Ising model on the hyperkagome lattice, with J₁, J₂, J₂′, J₂″, J₂‴ and h

The infinite hyperkagome lattice has sites (1,−1,−1), (2,0,−1), (−1,1,−1), (1,0,0), (0,1,0), (−1,2,0), (−1,−1,1), (0,0,1), (2,2,1), (0,−1,2), (2,1,2), (1,2,2), repeated with periods (4,0,0), (0,4,0) and (0,0,4), with metric R² = x² + y² + z². Each site has a spin σ = ±1, and H = Σ J σᵢσⱼ − Σ h σᵢ, counting each pair once, with couplings labelled by symmetry class.

class | R² | example | pairs per site
1 | 2 | (1,0,0) to (0,1,0) | 2
2 | 6 | (2,0,−1) to (0,1,0) | 2
2′ | 6 | (1,0,0) to (−1,−1,1) | 1
2″ | 6 | (0,1,0) to (2,2,1) | 1
2‴ | 6 | (1,0,0) to (2,2,1) | 1

Bound the ground-state energy per site, E₀, for (J₁, J₂, J₂′, J₂″, J₂‴, h) = (10, 1, 4, 1, 5, 2), (−5, 1, 2, 2, 1, 4) and (6, 6, 3, 6, −2, 50).

With spatial averages M = ⟨σ⟩ and C = ⟨σᵢσⱼ⟩, the energy per site is E = 2J₁C₁ + 2J₂C₂ + J₂′C₂′ + J₂″C₂″ + J₂‴C₂‴ − hM. An inequality that holds in every state of a small cluster can be averaged over all the cluster's symmetry images. That makes it a linear constraint on these moments in any configuration, periodic or not. Below, a, b, c, … are the values on a cluster's sites, in order, and brackets give the classes of their pairs. Each step adds a constraint that the last optimum violates, and minimizes E again. The steps were picked from a wider search, with the final certificate known.

For (10, 1, 4, 1, 5, 2), E = −2M + 20C₁ + 2C₂ + 4C₂′ + C₂″ + 5C₂‴. Term by term, E ≥ −34 at the moments (M, C₁, C₂, C₂′, C₂″, C₂‴) = (1, −1, −1, −1, −1, −1).
On the pair a (1,0,0), b (2,2,1) [in class 2‴], L₁ = ⟨(1−a)(1−b)⟩ = 1 − 2M + C₂‴ ≥ 0. It was −2 at the last optimum; now linear programming gives E ≥ −32 at (0, −1, −1, −1, −1, −1).
On the equilateral triangle a (1,0,0), b (0,1,0), c (0,0,1) [all pairs in class 1], ⟨(a+b+c)²⟩ = 3 + 6C₁ ≥ 1, as the sum is odd, so L₂ = 1 + 3C₁ ≥ 0. It was −2; now E ≥ −56/3 at (0, −1/3, −1, −1, −1, −1).
On (1,−1,−1), (1,0,0), (0,1,0) [ab, bc in class 1; ac in 2′], (a+b+c)² ≥ 1 gives L₃ = 1 + 2C₁ + C₂′ ≥ 0. It was −2/3; now E ≥ −16 at (0, −1/3, −1, −1/3, −1, −1).
On (−1,2,0), (0,0,1), (−2,1,2) [ab, ac in 2; bc in 2‴], (a+b+c)² ≥ 1 gives L₄ = 1 + 2C₂ + C₂‴ ≥ 0. It was −2; now E ≥ −14 at (0, −1/3, 0, −1/3, −1, −1).
On (1,0,0), (0,1,0), (2,2,1) [ab in 1; bc in 2″; ac in 2‴], (a+b+c)² ≥ 1 gives L₅ = 1 + C₁ + C₂″ + C₂‴ ≥ 0. It was −4/3; now E ≥ −38/3 at (0, −1/3, 0, −1/3, 1/3, −1).
The certificate is E + 38/3 = L₁ + (11/3)L₂ + 4L₃ + L₄ + L₅ + 2(1 + C₂‴), in which no term is negative. From above, a search of periodic cells suggests σ = −1 only at (1,−2,−2), (0,−1,−2), (2,1,−2), (0,3,−2), (2,5,−2), (2,0,−1), (1,3,−1), (3,−2,0), (0,1,0), (2,−2,1), (0,0,1), (2,2,1), (3,3,1), (0,4,1), (1,−2,2), (2,0,3), (3,1,3), (1,3,3), (3,5,3), (3,−2,4), (1,0,4), (0,1,4), (1,4,4), (3,3,5), with periods (4,0,0), (0,8,0), (0,0,8) (48-site cell). Per cell 64 of 96, 48 of 96, 32 of 48, 16 of 48 and 48 of 48 pairs are antiparallel, which matches the optimum, so E₀ = −38/3.
Relative to the ordering energy (a uniformly random configuration’s energy minus this one’s), 38/3, the gap went 168%, 153%, 47%, 26%, 11%, 0, and dropping one constraint reopens it to 16% (L₁), 58% (L₂), 21% (L₃), 16% (L₄) or 11% (L₅). For general couplings the multipliers are h/2 on L₁, (2J₁ − 2J₂′ − J₂″)/3 on L₂, J₂′ on L₃, J₂ on L₄, J₂″ on L₅ and (2J₂‴ − 2J₂ − 2J₂″ − h)/2 on (1 + C₂‴). Varying h alone, the proof holds for 0 ≤ h ≤ 6.

For (−5, 1, 2, 2, 1, 4), E = −4M − 10C₁ + 2C₂ + 2C₂′ + 2C₂″ + C₂‴. With L₁ to L₅, E ≥ −19 at (1, 1, −1, −1, −1, 1).
On (0,1,0), (2,2,1) [in class 2″], L₆ = ⟨(1−a)(1−b)⟩ = 1 − 2M + C₂″ ≥ 0. It was −2; now E ≥ −15 at (1, 1, −1, −1, 1, 1).
On the sites of L₃, (a−b+c)² ≥ 1 gives L₇ = 1 − 2C₁ + C₂′ ≥ 0. It was −2; now E ≥ −11 at (1, 1, −1, 1, 1, 1).
On (2,0,−1), (1,0,0), (0,1,0) [ab, bc in 1; ac in 2], (a−b+c)² ≥ 1 gives L₈ = 1 − 2C₁ + C₂ ≥ 0. It was −2; now E ≥ −9 at (0, 1, 1, 1, −1, −1).
On the sites of L₄, (b+c−a)² ≥ 1 gives L₉ = 1 − 2C₂ + C₂‴ ≥ 0. It was −2; now E ≥ −71/9 at (1/9, 5/9, 1/9, 1/9, −7/9, −7/9).
On (1,0,0), (3,−1,1), (2,1,2) [all pairs in class 2″], (a+b+c)² ≥ 1 gives L₁₀ = 1 + 3C₂″ ≥ 0. It was −4/3; now E ≥ −23/3 at (1/3, 2/3, 1/3, 1/3, −1/3, −1/3).
The certificate is E + 23/3 = (1/2)L₁ + (3/2)L₆ + 2L₇ + 3L₈ + (1/2)L₉ + (1/6)L₁₀. Take σ = −1 only at (2,1,−2), (3,−2,0), (2,−2,1), (3,−1,1), (0,0,1), (1,−2,2), (0,−1,2), (1,−1,3), with periods (4,0,0), (0,4,4), (0,4,−4) (24-site cell). Per cell 8 of 48, 16 of 48, 8 of 24, 16 of 24 and 16 of 24 pairs are antiparallel, which matches the optimum, so E₀ = −23/3.
Relative to the ordering energy, 23/3, the gap went 148%, 96%, 43%, 17%, 2.9%, 0, and dropping one constraint reopens it to 4.3% (L₁), 26% (L₆), 43% (L₇), 43% (L₈), 8.7% (L₉) or 2.9% (L₁₀). The simpler choice of σ = +1 everywhere has moments (1, 1, 1, 1, 1, 1), so the certificate's nonzero term is L₁₀ = 4, and it lies (1/6)·4 = 2/3 above the lower bound.

For (6, 6, 3, 6, −2, 50), E = −50M + 12C₁ + 12C₂ + 3C₂′ + 6C₂″ − 2C₂‴. With L₁ to L₁₀, E ≥ −63 at (1, −1/3, −1, −1/3, 1, 1).
On (2,0,−1), (0,1,0) [in class 2], L₁₁ = ⟨(1−a)(1−b)⟩ = 1 − 2M + C₂ ≥ 0. It was −2; now E ≥ −39 at (1, −1/3, 1, −1/3, 1, 1).
On (1,0,0), (0,1,0) [in class 1], L₁₂ = ⟨(1−a)(1−b)⟩ = 1 − 2M + C₁ ≥ 0. It was −4/3; now E ≥ −30 at (1/2, 0, 0, −1, 0, 1).
On (1,0,0), (−1,−1,1) [in class 2′], L₁₃ = ⟨(1−a)(1−b)⟩ = 1 − 2M + C₂′ ≥ 0. It was −1; now E ≥ −89/3 at (1/3, −1/3, −1/3, −1/3, −1/3, 1).
On a (−2,0,−1), b (−1,1,−1), c (1,0,0), d (0,1,0), e (−1,−1,1), f (0,0,1), add these lines, whose means follow the arrows:
  −2(b + c + d + e + f) → −10M
  ab + bd + cd + cf + df + ef → 6C₁
  bc + de → 2C₂
  bf + ce → 2C₂′
  −ae → −C₂‴
Over 2⁶ states the least sum is −5, so L₁₄ = 5 − 10M + 6C₁ + 2C₂ + 2C₂′ − C₂‴ ≥ 0. It was −8/3; now E ≥ −77/3 at (1/3, −1/3, −1/3, 1, −1/3, 1).
On a (1,−1,−1), b (2,0,−1), c (1,0,0), d (0,1,0), e (3,−1,1), f (0,0,1), g (2,1,2), add:
  −(b + e + f + g) − 2(a + c + d) → −10M
  ab + ac + cd + df → 4C₁
  af + bd → 2C₂
  ad → C₂′
  ce + cg + eg → 3C₂″
  −(be + fg) → −2C₂‴
Over 2⁷ states the least sum is −6, so L₁₅ = 6 − 10M + 4C₁ + 2C₂ + C₂′ + 3C₂″ − 2C₂‴ ≥ 0. It was −4/3; now E ≥ −127/5 at (3/5, 1/5, 1/5, 1/5, 1/5, 1).
On a (1,−1,−1), b (−2,0,−1), c (−1,1,−1), d (1,0,0), e (0,1,0), f (−1,−1,1), g (0,0,1), add:
  −3(a + c + d + e + f + g) → −18M
  3bc + ad + ce + de + dg + eg + fg → 9C₁
  ag + cd + ef → 3C₂
  ae + cg + df → 3C₂′
  −3bf → −3C₂‴
  ac + af − 2cf → 0, in a further class 3, with R² = 8
Over 2⁷ states the least sum is −10, so L₁₆ = 10 − 18M + 9C₁ + 3C₂ + 3C₂′ − 3C₂‴ ≥ 0. It was −4/5; now E ≥ −76/3 at (1/2, 0, 0, 1/3, 0, 2/3).
The certificate is E + 76/3 = (21/4)L₆ + (35/4)L₁₁ + (11/4)L₁₂ + (5/4)L₁₄ + (1/4)L₁₅ + (1/12)L₁₆. Take σ = −1 only at (2,0,−1), (0,0,1), (−2,2,1), (3,3,1), (0,4,1), (2,6,1), (2,1,2), (−2,0,3), (1,0,4), with periods (4,0,4), (0,4,4), (4,4,−4) (36-site cell). Per cell 36 of 72, 36 of 72, 12 of 36, 18 of 36 and 6 of 36 pairs are antiparallel, which matches the optimum, so E₀ = −76/3.
Relative to the ordering energy, 76/3, the gap went 149%, 54%, 18%, 17%, 1.3%, 0.26%, 0, and dropping one constraint reopens it to 6.6% (L₆), 29% (L₁₁), 3.9% (L₁₂), 6.6% (L₁₄), 1.3% (L₁₅) or 0.26% (L₁₆). As C₁ = −(3/4)L₆ − (1/4)L₁₁ + (3/4)L₁₂ + (1/4)L₁₄ + (1/4)L₁₅ − (1/4)L₁₆, any configuration within ε of E₀ has −3ε ≤ C₁ ≤ ε.

The searches whose results were kept took 0.6 s.